An electron and a repulsive charge in a spherical cavity with a harmonic potential: hypervirial bounds

In effective atomic units, H = −½∇² + 1/r + ½r² acts in the 3D continuum region r < 2, with ψ = 0 at r = 2. Use moments of the density to locate E, the second level with ℓ = 1, and its force on the wall at r = R = 2, meaning −∂E/∂R at fixed potential. Levels are counted within that sector.

Bounds, including intermediate ones, are rounded outwards (lower ones down, upper ones up). Gaps come from the printed numbers.

With r = 2x and e = 8E, u = r × (radial function) obeys −u″ + Qu = eu, where Q = 2/x² + 4/x + 16x². Let ∫u² dx = 1 and w = u′(1)². For g(0) = 0, the commutator with g∂ + ∂g gives ⟨Dg⟩ = g(1)w, where Dg = ½g‴ + 2(e − Q)g′ − Q′g. So
  g = x: w = 2e − 4⟨1/x⟩ − 64⟨x²⟩
  g = x²: w = 4e⟨x⟩ − 4⟨1/x⟩ − 12 − 96⟨x³⟩
  g = x³: w = 6e⟨x²⟩ − 5 − 20⟨x⟩ − 128⟨x⁴⟩
  g = x⁴: w = 8e⟨x³⟩ − 28⟨x²⟩ − 160⟨x⁵⟩
  g = x⁵: w = 10e⟨x⁴⟩ + 14⟨x²⟩ − 36⟨x³⟩ − 192⟨x⁶⟩
  g = x⁶: w = 12e⟨x⁵⟩ + 40⟨x³⟩ − 44⟨x⁴⟩ − 224⟨x⁷⟩
  g = x⁷: w = 14e⟨x⁶⟩ + 81⟨x⁴⟩ − 52⟨x⁵⟩ − 256⟨x⁸⟩
  g = x⁸: w = 16e⟨x⁷⟩ + 140⟨x⁵⟩ − 60⟨x⁶⟩ − 288⟨x⁹⟩
If Dg > 0 inside and g(1) ≤ 0, the two sides have opposite signs, so no level has that e. Dg is linear in e, so checking two energies excludes all between. The windows below are placed knowing the levels, from local-energy bounds.

g = x − 10x² + 124x³ − 914x⁴ + 2750x⁵ − 3844x⁶ + 2527x⁷ − 634x⁸ has g(1) = 0 and
  x·Dg = e(2x − 40x² + 744x³ − 7312x⁴ + 27500x⁵ − 46128x⁶ + 35378x⁷ − 10144x⁸) + 36 − 500x − 2480x² + 64028x³ − 251800x⁴ + 357951x⁵ − 73924x⁶ − 489960x⁷ + 861056x⁸ − 646912x⁹ + 182592x¹⁰.
At e = 44 that is 36 − 412x − 4240x² + 96764x³ − 573528x⁴ + 1567951x⁵ − 2103556x⁶ + 1066672x⁷ + 414720x⁸ − 646912x⁹ + 182592x¹⁰, which stays above 1.4 on 0 < x < 1, coming closest near x = 0.74.
At e = 52 that is 36 − 396x − 4560x² + 102716x³ − 632024x⁴ + 1787951x⁵ − 2472580x⁶ + 1349696x⁷ + 333568x⁸ − 646912x⁹ + 182592x¹⁰, which stays above 0.49 on 0 < x < 1, coming closest near x = 0.37.
This excludes 44 ≤ e ≤ 52.

g = 2x − 36x² + 308x³ − 1497x⁴ + 4143x⁵ − 6607x⁶ + 6012x⁷ − 2903x⁸ + 578x⁹ has g(1) = 0 and
  x·Dg = e(4x − 144x² + 1848x³ − 11976x⁴ + 41430x⁵ − 79284x⁶ + 84168x⁷ − 46448x⁸ + 10404x⁹) + 136 − 1108x − 6160x² + 99790x³ − 409972x⁴ + 738256x⁵ − 479524x⁶ − 494116x⁷ + 1440664x⁸ − 1539072x⁹ + 836064x¹⁰ − 184960x¹¹.
At e = 56 that is 136 − 884x − 14224x² + 203278x³ − 1080628x⁴ + 3058336x⁵ − 4919428x⁶ + 4219292x⁷ − 1160424x⁸ − 956448x⁹ + 836064x¹⁰ − 184960x¹¹, which stays above 1.1 on 0 < x < 1, coming closest near x = 0.41.
At e = 62 that is 136 − 860x − 15088x² + 214366x³ − 1152484x⁴ + 3306916x⁵ − 5395132x⁶ + 4724300x⁷ − 1439112x⁸ − 894024x⁹ + 836064x¹⁰ − 184960x¹¹, which stays above 0.26 on 0 < x < 1, coming closest near x = 0.37.
This excludes 56 ≤ e ≤ 62.

Local-energy bounds show that the second level is the only one between e = 62 and 105, with the next Δ ≈ 60.4 higher. For each degree of g, linear programs extend chains of excluded windows inwards from those two values until the steps become small, each aimed part of the way to the known level and checked exactly. On what is left, any g with g(1) = 1 puts w between the extremes of Dg.
degree | new windows | e ≥ | e ≤ | gap/Δ | w ≥ | w ≤ | seconds
4 | 0 | 62 | 105 | 0.71 | – | – | 0.04
6 | 0 | 62 | 105 | 0.71 | – | – | 0.06
8 | 0 | 62 | 105 | 0.71 | – | – | 0.08
10 | 3 | 69 | 105 | 0.60 | – | – | 0.2
12 | 12 | 73.3 | 76.7 | 0.056 | 114.8 | 121.4 | 0.5
14 | 12 | 74.40 | 74.85 | 0.0075 | 116.98 | 117.86 | 0.6
16 | 13 | 74.559 | 74.601 | 7.0e-4 | 117.292 | 117.374 | 0.8
The best of these give 9.3198 ≤ E ≤ 9.3252, and the force w/(2R³) = w/16 lies between 7.3307 and 7.3359.

The eigenfunction has e ≈ 74.6, ⟨1/x⟩ ≈ 2.297, ⟨x⟩ ≈ 0.5464 and ⟨x²⟩ ≈ 0.3537 (uncertified), so the first relation reads w ≈ 149.2 − 9.2 − 22.6 ≈ 117.